# Turning a rounded numerical certificate into a proof: 4 electrons in 3 orbitals of dinitrogen tetroxide with its N4–O5 and N4–O6 bonds stretched to 1.60 Å

Dinitrogen tetroxide (N₂O₄, SMILES O=[N+]([O-])[N+](=O)[O-], with its heavy atoms numbered from the left), with its N4–O5 and N4–O6 bonds stretched from 1.18 to 1.60 Å. We keep 4 electrons in 3 localized RHF/6-31G orbitals, and freeze the other 42. Filled in the mean field: 1 = p(O6), 2 = σ(O5–N4–O6). Empty: 3 = σ*(N4–O6).

H = Σ h_pq E_pq + ½ Σ (pq|rs) (E_pq E_rs − δ_qr E_ps), where E_pq = a†_p↑ a_q↑ + a†_p↓ a_q↓. It is defined by these rounded integrals, in units of 5 millihartree, with h_pq = h_qp and (pq|rs) = (qp|rs) = (rs|pq). Any others are zero.
h11 = −418, h22 = −413, h33 = −385, h12 = −5, h13 = −1, h23 = −39
(11|11) = 155, (11|22) = 74, (11|33) = 128, (22|22) = 113, (22|33) = 96, (33|33) = 140
(12|12) = 2, (13|13) = 6, (23|23) = 24
(11|12) = 1, (11|23) = 28, (22|13) = 1, (22|23) = −15, (33|12) = 1, (33|23) = 18
(12|13) = 3

Proved bounds are rounded outwards, and the gaps between them come from the printed numbers. Means, estimates and other approximate numbers below are rounded one at a time, so a list of them can miss its exact total in the last digit, and one that shows as zero may just be small.

Let E be the lowest energy of 4 electrons with total spin 0. A numerical solver can find a sum of squares that nearly equals H − L, but its output is inexact, so it proves nothing as it stands. The aim is to repair it while giving up as little of L as possible. We keep very few digits here, so that the cost of each step shows.

## A trial state

H is small enough to diagonalize numerically, so we use the ground state and its energy to choose a short trial state, allowing up to nine configurations and 30 determinants in all. For an upper bound, mix these configurations, where |2↑↓⟩ means a†_1↑ a†_1↓ a†_2↑ a†_3↓ acting on the vacuum, and so on:
φ1 = |220⟩
φ2 = |202⟩
φ3 = |022⟩
φ4 = |2↑↓⟩ − |2↓↑⟩
The determinant |220⟩ has the energy −2·418 − 2·413 + 155 + 113 + 4·74 − 2·2 = −1102. By the Slater–Condon rules, the lower triangle of ⟨φi|H + 1102|φj⟩ is
φ1: 0
φ2: 24, 291
φ3: 6, 2, 95
φ4: −2, 64, −6, 278
Take ψ = 50 φ1 − 4 φ2 − 3 φ3 + φ4. Then ⟨ψ|H + 1102|ψ⟩ = −6239 and ⟨ψ|ψ⟩ = 2527, so E ≤ −1102 − 6239/2527 ≤ −1104.46.

## The solver's answer

Let e_pqrs = E_pq E_rs − δ_qr E_ps, n_p = E_pp and T_pq = E_pq + E_qp, with numbers in place of subscripts, as in e1123, let N count the electrons, and let S² be the square of their total spin. P_pp = a_p↓ a_p↑ and P_pq = a_q↓ a_p↑ + a_p↓ a_q↑ remove singlet pairs. R_pq = (√2 a_q↑ a_p↑, a_q↓ a_p↑ + a_q↑ a_p↓, √2 a_q↓ a_p↓) removes a triplet pair. S_pq = ½ a_p† σ a_q, with σ the Pauli matrices, is a spin vector. Products of vectors are summed over their components. We give the solver a small penalty, refined over three runs, that favours using fewer operators. The solver says that H − L ≈ Σ G_XY X†Y + Z, with L = −1104.54, where
Z = (N − 4)(−185.6 + 78 n1 − 2.9 n2 + 69.8 n3 + 0.8 T12 + 0.2 T13 + 21.5 T23) − 0.1 S²
vanishes on the states in question. G should be positive semidefinite, which would make the first part a sum of squares. It has these blocks, shown by their lower triangles.

Block 1:
P11†: 0.3
P22†: 5.6, 119.3
P33†: 0.4, 9.2, 0.7
P12†: 0, −0.7, −0.1, 0
P13†: −0.1, −2.2, −0.2, 0, 0
P23†: −1.4, −31, −2.4, 0.2, 0.6, 8.1

Block 2:
R12†: 0
R13†: 0, 0
R23†: −0.8, 0.9, 37.6

Block 3:
n1: 0
E12: 0, 1.4
E13: 0.4, −1.7, 15.4
E21: 0, −0.9, 1, 0.6
n2: 0, −0.1, 0, 0, 0.1
E23: 0.7, 1.5, 1.1, 0.6, −2.3, 61.6
E31: 0, −0.1, 0.9, 0.1, 0, 0, 0.1
E32: 0.1, 0.1, 0.1, 0.1, −0.2, 5.3, 0, 0.5
n3: 0, 0.1, −0.4, 0, 0, 1, 0, 0.1, 0

Block 4:
S11: 0.9
S12: −0.2, 2.2
S13: 0.8, −9.3, 40.2
S21: −0.2, 1.2, −5.3, 0.7
S22: −0.7, −0.1, 0.1, 0.1, 0.6
S23: −5.2, −0.8, 2.5, 0.3, 4.3, 32.5
S31: −0.1, 0.6, −2.5, 0.3, 0, 0.1, 0.2
S32: 0.5, 0, 0, −0.1, −0.4, −2.8, 0, 0.2
S33: −0.5, 0.1, −0.5, 0.1, 0.4, 3.3, 0.1, −0.3, 0.3

## What is wrong with it

First, the identity isn't exact. To find the error ε = H − L − Z − Σ G X†Y, put everything in normal order, using
P_pr†P_qs = e_pqrs + e_psrq, halved for each P with two equal indices
R_pr†R_qs = e_pqrs − e_psrq
E_qp†E_rs = e_pqrs + δ_qr E_ps
S_qp†S_rs = ¾ δ_qr E_ps − ¼ e_pqrs − ½ e_psrq
The adjoints of P and R give the same two-electron terms, along with one-electron terms and constants from their commutators. An operator and its adjoint have the same mean in a real state, so we count them together. For example, here are a few coefficients in H, less those in Z and in each block that has them:
e1213: 6 + 2.8 − 1.8 − 7.05 = −0.05
e1233: 2 − 1.6 − 1.2 − 1.8 − 0.2 + 2.6 = −0.2
e2233: 96 − 66.95 − 8.1 − 37.6 + 16.55 = −0.1
e2332: 24 − 0.1 − 8.1 + 37.6 − 62.1 + 8.575 = −0.125
e2333: 36 − 43 + 4.8 − 2.2 + 4.5 = 0.1
Altogether,
ε = 0.04 − 0.075 E11 + 0.15 E12 − 0.075 E22 − 0.05 E23 − 0.075 E33 − 0.05 e1111 − 0.2 e1112 + 0.05 e1113 − 0.05 e1122 + 0.05 e1123 + 0.1 e1133 − 0.05 e1213 − 0.075 e1221 + 0.05 e1223 − 0.15 e1232 − 0.2 e1233 + 0.05 e1313 − 0.05 e1322 + 0.15 e1323 − 0.15 e1332 + 0.2 e1333 + 0.025 e2222 − 0.15 e2223 − 0.1 e2233 − 0.125 e2332 + 0.1 e2333

Second, an optimal G has eigenvalues at zero, and rounding pushes some of them below it. The blocks' lowest eigenvalues, rounded down and checked exactly, are −0.083, −0.039, −0.07 and −0.126.

## The crudest repair

The mean of each E is at most 2 in size, and that of each e at most 4. Adding up the sizes of the coefficients gives ε ≥ 0.04 − 2·0.425 − 4·2.125 = −9.31. A block whose lowest eigenvalue is −η is at least −η Σ X†X, and each X†X is at most its largest eigenvalue:
block 1: Σ X†X ≤ 1 + 1 + 1 + 2 + 2 + 2 = 9
block 2: Σ X†X ≤ 6 + 6 + 6 = 18
block 3: Σ X†X ≤ 4 + 2 + 2 + 2 + 4 + 2 + 2 + 2 + 4 = 24
block 4: Σ X†X ≤ 0.75 + 1.5 + 1.5 + 1.5 + 0.75 + 1.5 + 1.5 + 1.5 + 0.75 = 11.25
So E ≥ −1104.54 − 9.31 − 9·0.083 − 18·0.039 − 24·0.07 − 11.25·0.126 = −1118.3965.

## Using the number of pairs

That allows every term of ε to be as bad as the limits of 2 and 4 permit, all at once, although its mean in ψ is only about −0.37. A better way is to treat ε like a Hamiltonian. For a fixed number of particles it is a constant plus a sum over pairs, with its one-particle part shared among each particle's partners. So it is at least that constant, plus the number of singlet pairs times the lowest singlet eigenvalue of that two-particle matrix, and the same for triplets. Here the electrons form 3 singlet and 3 triplet pairs, and the 2 holes 1 and 0. With the eigenvalues rounded down,
by electrons, ε ≥ 0.04 − 3·0.428 − 3·0.077 = −1.475
by holes, ε ≥ −0.26 − 0.267 = −0.527

The same method applies to the sum of the terms −η Σ X†X, whose mean in ψ is about −1.30. By electrons, it is at least −1.449 − 3·0.124 + 3·0.118 = −1.467. By holes, it is at least −0.84 − 0.544 = −1.384. So E ≥ −1104.54 − 0.527 − 1.384 = −1106.451.

## Letting the pair blocks absorb the errors

An error only matters in the directions where G is nearly zero. Elsewhere G can absorb it for nothing. The blocks of P and R are themselves a two-particle matrix for electrons, and those of their adjoints are one for holes. So add ε, and the terms −η Σ X†X of all the other blocks, to one of these before taking its lowest eigenvalues.
With blocks 1 and 2, by holes, the sum is at least −1.1 − 0.542 = −1.642.
So E ≥ −1104.54 − 1.642 = −1106.182.

## Raising only the cheap diagonal entries

Adding η to every diagonal entry of a block costs η times the mean of Σ X†X. It may be cheaper to raise only the entries that its negative directions need, and among those to prefer an X†X with a small mean in ψ.
In block 3 the means are about 3.99, 0.01, 0.01, 0.01, 3.97, 0.01, 1.98, 1.98 and 0.04. Adding 0.08 for n1, 0.09 for E21, 0.03 for n2, 0.03 for E32 and 0.22 for n3 makes it positive.
In block 4 the means are about 0.00, 0.01, 0.01, 0.01, 0.00, 0.01, 1.48, 1.48 and 0.00. Adding 0.14 for S11, 0.08 for S12, 0.12 for S21, 0.07 for S22, 0.11 for S32 and 0.29 for S33 makes it positive.
With these in place of the terms in η, the sum by holes is at least −1.58 − 0.077 = −1.657. So E ≥ −1104.54 − 1.657 = −1106.197.

## Writing out the squares instead

Another way to make a block positive is to write it as explicit squares. Complete the square on its largest diagonal entry, round the coefficients, and repeat until only rounding errors are left. Squares are positive however they are rounded, and what is left of the block joins ε.
block 3: 61.6|E23 + 0.01 n1 + 0.02 E12 + 0.02 E13 + 0.01 E21 − 0.04 n2 + 0.09 E32 + 0.02 n3|² + 15.4|E13 + 0.03 n1 − 0.11 E12 + 0.06 E21 + 0.06 E31 − 0.03 n3|² + 1.19|E12 + 0.03 n1 − 0.68 E21 − 0.04 n2 − 0.01 E32 + 0.02 n3|²
block 4: 40.2|S13 + 0.02 S11 − 0.23 S12 − 0.13 S21 + 0.06 S23 − 0.06 S31 − 0.01 S33|² + 32.4|S23 − 0.16 S11 − 0.01 S12 + 0.02 S21 + 0.13 S22 + 0.01 S31 − 0.09 S32 + 0.1 S33|²
With no terms in η, the sum by holes is then at least 0.114884 − 1.307 = −1.192116. So E ≥ −1104.54 − 1.192116 = −1105.732116.

## What each repair costs

| repair | loss from L, in millihartree |
| --- | --- |
| adding up the sizes | 69.3 |
| counting pairs | 9.56 |
| absorbing the errors | 8.21 |
| raising only the cheap entries | 8.29 |
| writing out the squares | 5.96 |

## Result

So, rounding outwards, −1105.74 ≤ E ≤ −1104.46 is proved for this Hamiltonian. The window is 1.28 wide (about 6.4 millihartree). Diagonalizing in floating point gives E ≈ −1104.54, which isn't part of the proof.

# The same method for one empty orbital and two lone pairs of dinitrogen tetroxide with its N4–O5 and N4–O6 bonds stretched to 1.90 Å

Dinitrogen tetroxide (N₂O₄, SMILES O=[N+]([O-])[N+](=O)[O-], with its heavy atoms numbered from the left), with its N4–O5 and N4–O6 bonds stretched from 1.18 to 1.90 Å. It lies in the yz plane. We keep 4 electrons in 3 localized RHF/6-31G orbitals, and freeze the other 42. Filled in the mean field: 1 = p(O6), 2 = py(N4). Empty: 3 = p′(O6).

H = Σ h_pq E_pq + ½ Σ (pq|rs) (E_pq E_rs − δ_qr E_ps), where E_pq = a†_p↑ a_q↑ + a†_p↓ a_q↓. It is defined by these rounded integrals, in units of 5 millihartree, with h_pq = h_qp and (pq|rs) = (qp|rs) = (rs|pq). Any others are zero.
h11 = −388, h22 = −369, h33 = −383, h12 = −2, h13 = 1, h23 = 24
(11|11) = 158, (11|22) = 60, (11|33) = 138, (22|22) = 122, (22|33) = 74, (33|33) = 149
(12|12) = 1, (13|13) = 7, (23|23) = 14
(11|23) = −22, (22|23) = 19, (33|23) = −20
(12|13) = −2

Let E be the lowest energy of 4 electrons with total spin 1.

## A trial state

H is small enough to diagonalize numerically, so we use the ground state and its energy to choose a short trial state, allowing up to nine configurations and 30 determinants in all. For an upper bound, mix these configurations, where |↑2↑⟩ means a†_1↑ a†_2↑ a†_2↓ a†_3↑ acting on the vacuum, and so on:
φ1 = |↑2↑⟩
φ2 = |2↑↑⟩
The determinant |↑2↑⟩ has the energy −388 − 2·369 − 383 + 122 + 2·60 + 138 + 2·74 − 1 − 7 − 14 = −1003. By the Slater–Condon rules, the lower triangle of ⟨φi|H + 1003|φj⟩ is
φ1: 0
φ2: 2, 81
Take ψ = 50 φ1 − φ2. Then ⟨ψ|H + 1003|ψ⟩ = −119 and ⟨ψ|ψ⟩ = 2501, so E ≤ −1003 − 119/2501 ≤ −1003.04.

## The solver's answer

The solver says that H − L ≈ Σ G_XY X†Y + Z, with L = −1003.06, where
Z = (N − 4)(−243.1 + 64.2 n1 + 32.7 n2 + 67.3 n3 + 0.1 T12 − 5 T23) + 12.4(S² − 2)
vanishes on the states in question. G should be positive semidefinite, which would make the first part a sum of squares. It has these blocks, shown by their lower triangles.

Block 1:
P11†: 0
P22†: 1.1, 49.2
P33†: 0.3, 14.8, 4.4
P12†: 0, 0.1, 0, 0
P13†: 0, −0.9, −0.3, 0, 0
P23†: 0.2, 6.8, 2, 0, −0.1, 0.9

Block 2:
n1: 24.1
E12: −1, 0
E13: 0.6, 0.2, 18.5
E21: 0.9, −0.1, −2.2, 13.3
n2: −15.3, 0.7, −0.3, −0.8, 13
E23: −17.3, 0.9, 0.1, 0, 17.4, 25.4
E31: −0.7, 0.1, 3.3, −2.2, 0.3, 0.1, 0.9
E32: 0.3, 0, −0.1, 0.1, −0.3, −0.4, 0, 0
n3: 6.3, −0.4, 0, 0.5, −10.4, −17.3, 0.2, 0.3, 14.2

## What is wrong with it

First, the identity isn't exact.
For example, here are a few coefficients in H, less those in Z and in each block that has them:
e1313: 7 − 0.3 − 6.6 = 0.1
e2223: 38 + 10 − 13.6 − 34.2 = 0.2
e2233: 74 − 93.8 − 0.9 + 20.8 = 0.1
e2332: 14 + 12.4 − 0.9 − 25.4 = 0.1
e3333: 74.5 − 58 − 2.2 − 14.2 = 0.1
Altogether,
ε = 0.06 + 0.1 E11 + 0.2 E12 − 0.2 E13 − 0.2 E23 − 0.1 E33 + 0.2 e1113 − 0.1 e1122 + 0.1 e1133 + 0.1 e1212 − 0.2 e1213 + 0.1 e1221 − 0.2 e1222 − 0.2 e1232 − 0.2 e1233 + 0.1 e1313 + 0.2 e1333 + 0.2 e2223 + 0.1 e2233 + 0.1 e2332 + 0.1 e3333

Second, an optimal G has eigenvalues at zero, and rounding pushes some of them below it. The blocks' lowest eigenvalues, rounded down and checked exactly, are −0.096 and −0.077.

## The crudest repair

Adding up the sizes of the coefficients gives ε ≥ 0.06 − 2·0.8 − 4·2.2 = −10.34. A block whose lowest eigenvalue is −η is at least −η Σ X†X, and each X†X is at most its largest eigenvalue:
block 1: Σ X†X ≤ 1 + 1 + 1 + 2 + 2 + 2 = 9
block 2: Σ X†X ≤ 4 + 2 + 2 + 2 + 4 + 2 + 2 + 2 + 4 = 24
So E ≥ −1003.06 − 10.34 − 9·0.096 − 24·0.077 = −1016.112.

## Using the number of pairs

That allows every term of ε to be as bad as the limits of 2 and 4 permit, all at once, although its mean in ψ is only about −0.04. A better way is to treat ε like a Hamiltonian. Here the electrons form 2 singlet and 4 triplet pairs, and the 2 holes 0 and 1. With the eigenvalues rounded down,
by electrons, ε ≥ 0.06 − 2·0.241 − 4·0.176 = −1.126
by holes, ε ≥ 0.26 − 0.37 = −0.11

The same method applies to the sum of the terms −η Σ X†X, whose mean in ψ is about −0.62. By electrons, it is at least −0.864 − 2·0.308 + 4·0.192 = −0.712. By holes, it is at least −0.924 + 0.308 = −0.616. So E ≥ −1003.06 − 0.11 − 0.616 = −1003.786.

## Letting the pair blocks absorb the errors

The blocks of P and R are themselves a two-particle matrix for electrons, and those of their adjoints are one for holes. So add ε, and the terms −η Σ X†X of all the other blocks, to one of these before taking its lowest eigenvalues.
With block 1, by holes, the sum is at least −0.664 − 0.062 = −0.726.
So E ≥ −1003.06 − 0.726 = −1003.786.

## Raising only the cheap diagonal entries

In block 2 the means are about 1.00, 1.00, 0.00, 0.00, 4.00, 0.00, 0.00, 1.00 and 1.00. Adding 0.07 for E12, 0.29 for E23, 0.15 for E31, 0.04 for E32 and 0.06 for n3 makes it positive.
With these in place of the terms in η, the sum by holes is at least 0.02 − 0.369 = −0.349. So E ≥ −1003.06 − 0.349 = −1003.409.

## Writing out the squares instead

block 2: 25.4|E23 − 0.68 n1 + 0.04 E12 + 0.69 n2 − 0.02 E32 − 0.68 n3|² + 18.5|E13 + 0.03 n1 + 0.01 E12 − 0.12 E21 − 0.02 n2 + 0.18 E31 − 0.01 E32|² + 13|E21 + 0.07 n1 − 0.01 E12 − 0.06 n2 − 0.14 E31 + 0.01 E32 + 0.04 n3|² + 12.3|n1 − 0.02 E12 − 0.27 n2 − 0.05 E31 − 0.45 n3|²
With no terms in η, the sum by holes is then at least 0.65708 − 0.906 = −0.24892. So E ≥ −1003.06 − 0.24892 = −1003.30892.

## What each repair costs

| repair | loss from L, in millihartree |
| --- | --- |
| adding up the sizes | 65.3 |
| counting pairs | 3.63 |
| absorbing the errors | 3.63 |
| raising only the cheap entries | 1.75 |
| writing out the squares | 1.24 |

## Result

So, rounding outwards, −1003.31 ≤ E ≤ −1003.04 is proved for this Hamiltonian. The window is 0.27 wide (about 1.4 millihartree). Diagonalizing in floating point gives E ≈ −1003.06, which isn't part of the proof.

# The same method for one empty orbital and two lone pairs of dinitrogen tetroxide with its N4–O5 and N4–O6 bonds stretched to 2.30 Å

Dinitrogen tetroxide (N₂O₄, SMILES O=[N+]([O-])[N+](=O)[O-], with its heavy atoms numbered from the left), with its N4–O5 and N4–O6 bonds stretched from 1.18 to 2.30 Å. It lies in the yz plane. We keep 4 electrons in 3 localized RHF/6-31G orbitals, and freeze the other 42. Filled in the mean field: 1 = p(O6), 2 = py(N4). Empty: 3 = p′(O6).

H = Σ h_pq E_pq + ½ Σ (pq|rs) (E_pq E_rs − δ_qr E_ps), where E_pq = a†_p↑ a_q↑ + a†_p↓ a_q↓. It is defined by these rounded integrals, in units of 5 millihartree, with h_pq = h_qp and (pq|rs) = (qp|rs) = (rs|pq). Any others are zero.
h11 = −368, h22 = −343, h33 = −371, h23 = 11
(11|11) = 160, (11|22) = 48, (11|33) = 142, (22|22) = 132, (22|33) = 55, (33|33) = 157
(13|13) = 8, (23|23) = 5
(11|23) = −14, (22|23) = 15, (33|23) = −14
(12|13) = −1

Let E be the lowest energy of 4 electrons with total spin 1.

## A trial state

H is small enough to diagonalize numerically, so we use the ground state and its energy to choose a short trial state, allowing up to nine configurations and 30 determinants in all. For an upper bound, mix these configurations, where |↑2↑⟩ means a†_1↑ a†_2↑ a†_2↓ a†_3↑ acting on the vacuum, and so on:
φ1 = |↑2↑⟩
φ2 = |↑↑2⟩
The determinant |↑2↑⟩ has the energy −368 − 2·343 − 371 + 132 + 2·48 + 142 + 2·55 − 8 − 5 = −958. By the Slater–Condon rules, the lower triangle of ⟨φi|H + 958|φj⟩ is
φ1: 0
φ2: 2, 91
Take ψ = 50 φ1 − φ2. Then ⟨ψ|H + 958|ψ⟩ = −109 and ⟨ψ|ψ⟩ = 2501, so E ≤ −958 − 109/2501 ≤ −958.04.

## The solver's answer

The solver says that H − L ≈ Σ G_XY X†Y + Z, with L = −958.04, where
Z = (N − 4)(−229.2 + 55.5 n1 + 32 n2 + 57.6 n3 − 2.7 T23) + 1.4(S² − 2)
vanishes on the states in question. G should be positive semidefinite, which would make the first part a sum of squares. It has these blocks, shown by their lower triangles.

Block 1:
P22†: 32.1
P33†: 4, 0.5
P23†: 6.3, 0.8, 1.2

Block 2:
P12†: 1.3
P13†: −0.3, 0.1

Block 3:
R23†: 1.1

Block 4:
n1: 25.5
n2: −20.1, 19
E23: −10.2, 10.6, 6.2
E32: −0.8, 0.8, 0.5, 0
n3: 14.8, −18.1, −11.2, −0.9, 21.7

Block 5:
E12: 0
E13: −0.2, 7
E21: 0, −0.9, 0.1
E31: −0.1, 4, −0.5, 2.3

## What is wrong with it

First, the identity isn't exact.
For example, here are a few coefficients in H, less those in Z and in each block that has them:
e1111: 80 − 54.45 − 25.5 = 0.05
e1122: 48 − 86.8 − 1.3 + 40.2 = 0.1
e1133: 142 − 112.4 − 0.1 − 29.6 = −0.1
e2332: 5 + 1.4 − 1.2 + 1.1 − 6.2 = 0.1
Altogether,
ε = −0.36 + 0.15 E11 + 0.05 E22 + 0.4 E23 + 0.15 E33 + 0.05 e1111 + 0.1 e1122 − 0.1 e1133 + 0.1 e2332

Second, an optimal G has eigenvalues at zero, and rounding pushes some of them below it. The blocks' lowest eigenvalues, rounded down and checked exactly, are −0.041, 0.029, 1.1, −0.061 and −0.041.

## The crudest repair

Adding up the sizes of the coefficients gives ε ≥ −0.36 − 2·0.75 − 4·0.35 = −3.26. A block whose lowest eigenvalue is −η is at least −η Σ X†X, and each X†X is at most its largest eigenvalue:
block 1: Σ X†X ≤ 1 + 1 + 2 = 4
block 4: Σ X†X ≤ 4 + 4 + 2 + 2 + 4 = 16
block 5: Σ X†X ≤ 2 + 2 + 2 + 2 = 8
So E ≥ −958.04 − 3.26 − 4·0.041 − 16·0.061 − 8·0.041 = −962.768.

## Using the number of pairs

That allows every term of ε to be as bad as the limits of 2 and 4 permit, all at once, although its mean in ψ is only about 0.05. A better way is to treat ε like a Hamiltonian. Here the electrons form 2 singlet and 4 triplet pairs, and the 2 holes 0 and 1. With the eigenvalues rounded down,
by electrons, ε ≥ −0.36 − 2·0.034 − 4·0.034 = −0.564
by holes, ε ≥ 0.24 − 0.457 = −0.217

The same method applies to the sum of the terms −η Σ X†X, whose mean in ψ is about −0.47. By electrons, it is at least −0.164 − 2·0.258 + 4·0.007 = −0.652. By holes, it is at least −0.732 + 0.264 = −0.468. So E ≥ −958.04 − 0.217 − 0.468 = −958.725.

## Letting the pair blocks absorb the errors

The blocks of P and R are themselves a two-particle matrix for electrons, and those of their adjoints are one for holes. So add ε, and the terms −η Σ X†X of all the other blocks, to one of these before taking its lowest eigenvalues.
With blocks 1, 2 and 3, by holes, the sum is at least −0.492 − 0.193 = −0.685.
So E ≥ −958.04 − 0.685 = −958.725.

## Raising only the cheap diagonal entries

In block 4 the means are about 1.00, 4.00, 0.00, 1.00 and 1.00. Adding 0.01 for E23, 0.11 for E32 and 0.12 for n3 makes it positive.
In block 5 the means are about 1.00, 0.00, 0.00 and 0.00. Adding 0.03 for E12, 0.11 for E21 and 0.04 for E31 makes it positive.
With these in place of the terms in η, the sum by holes is at least −0.24 − 0.405 = −0.645. So E ≥ −958.04 − 0.645 = −958.685.

## Writing out the squares instead

block 4: 25.5|n1 − 0.79 n2 − 0.4 E23 − 0.03 E32 + 0.58 n3|² + 13.1|n3 − 0.49 n2 − 0.4 E23 − 0.03 E32|²
block 5: 7|E13 − 0.03 E12 − 0.13 E21 + 0.57 E31|²
With no terms in η, the sum by holes is then at least 0.55256 − 0.572 = −0.01944. So E ≥ −958.04 − 0.01944 = −958.05944.

## What each repair costs

| repair | loss from L, in millihartree |
| --- | --- |
| adding up the sizes | 23.6 |
| counting pairs | 3.43 |
| absorbing the errors | 3.43 |
| raising only the cheap entries | 3.23 |
| writing out the squares | 0.0972 |

## Result

So, rounding outwards, −958.06 ≤ E ≤ −958.04 is proved for this Hamiltonian. The window is 0.02 wide (about 0.10 millihartree). Diagonalizing in floating point gives E ≈ −958.04, which isn't part of the proof.